Laser alignment of 1,2-dichlorobenzene at 5 GW/cm²

Treat 1,2-dichlorobenzene (SMILES Clc1ccccc1Cl) as a rigid rotor with polarizabilities 18.65, 16.22 and 8.64 Å³ along its principal axes of inertia a, b and c (B3LYP/def2-SVPD), in a linearly polarized, nonresonant laser. With no angular momentum about the polarization, a state is a function of the polarization's direction n = (x, y, z) in that frame. In GHz, with L = −i n×∇ on the unit sphere, rounded rotational constants, a coupling of 0.3163 per Å³·GW/cm² and an isotropic shift dropped,

H = 1.9 L_x² + 1.41 L_y² + 0.811 L_z² − 15.8x² − 12y².

Ignoring nuclear spin, bound the ground level E, the distance δ to the lowest level that is odd under n → −n, and the alignment ⟨x²⟩. All claims are about this model, not about experiment.

Bounds, including derived ones, are rounded outwards (lower ones down, upper ones up). Percentages come from the printed numbers.

Write X = x², Y = y² and Z = z², so that X + Y + Z = 1. Since ‖(iL_x − w·yz)ψ‖² ≥ 0, L_x² ≥ w(Z − Y) − w²YZ for any real w, and cyclically for the other axes. The choices w = (−1.21, 2.604, −1.58) give

1.9 L_x² ≥ −2.299(Z − Y) − 2.78179YZ,
1.41 L_y² ≥ 3.67164(X − Z) − 9.56095056ZX,
0.811 L_z² ≥ −1.28138(Y − X) − 2.0245804XY,

so H ≥ U ≈ −10.847X − 10.9824Y − 5.9706Z − 2.7818YZ − 9.561ZX − 2.0246XY. A quadratic on a triangle is lowest at a corner, or at a stationary point of an edge or of the inside. The corners give −10.8470, −10.9824 and −5.9706, and the stationary points −11.4208 at (0.755, 0, 0.245) and −11.4231 at (0.467, 0.533, 0). Hence E ≥ −11.424, where the potential alone gives −15.8.

The table shows what each square is worth, with the other w's optimized again. If the w's add to zero, U is the local energy of the exponential of a quadratic form, as in Barta's method. Slack is the distance to the best upper bound below, −10.9124027, relative to the zero-point energy 4.89.

choice | bound | slack
all three free | −11.424 | 10%
sum zero: (−1.124, 2.6, −1.476) | −11.444 | 11%
without 1.9 L_x² | −12.05 | 23%
without 1.41 L_y² | −13.45 | 52%
without 0.811 L_z² | −12.07 | 24%

From above, |x|² has ⟨x²⟩ = 5/7 and energy 2.221·4/3 − 15.8·5/7 − 12/7, so E ≤ −10.038, too high by 18% of the zero-point energy. To converge, keep the spherical harmonics of one parity up to degree J (Ritz's upper bound), and among the rest replace the potential by −15.8. That lowers H and leaves only degree J + 2 coupled, while higher degrees lie above 0.811(J + 4)(J + 5) − 15.8.

J (even, odd) | E | odd level | δ | time
0, 1 | [−12.6, −9.2] | [−10.63, −9.65] | [−1.5, 3.0] | 10 ms
2, 3 | [−10.932, −10.853] | [−10.275, −10.263] | [0.578, 0.669] | 10 ms
4, 5 | [−10.91247, −10.91196] | [−10.272981, −10.272937] | [0.63897, 0.63954] | 10 ms
6, 7 | [−10.9124038, −10.9124027] | [−10.272976191, −10.272976134] | [0.639426, 0.639428] | 20 ms

This passes the three squares at J = 2. Without the laser δ would be 2.221, so it is now 0.29 of that. E is concave in the coefficient 15.8 of −x², with slope −⟨x²⟩. It is at least −10.7991 at 15.6 and −11.0271 at 16, and at most −10.9124 midway. So (−10.7991 + 10.9124)/0.2 ≤ ⟨x²⟩ ≤ (−10.9124 + 11.0271)/0.2, and the a axis of 1,2-dichlorobenzene has 0.5665 ≤ ⟨x²⟩ ≤ 0.5735. The last Ritz state has means (0.57, 0.265, 0.165) for (X, Y, Z), uncertified.

Gaps and ratios use the printed bounds unless stated. Intermediate decimals and uncertified values are each rounded from full precision.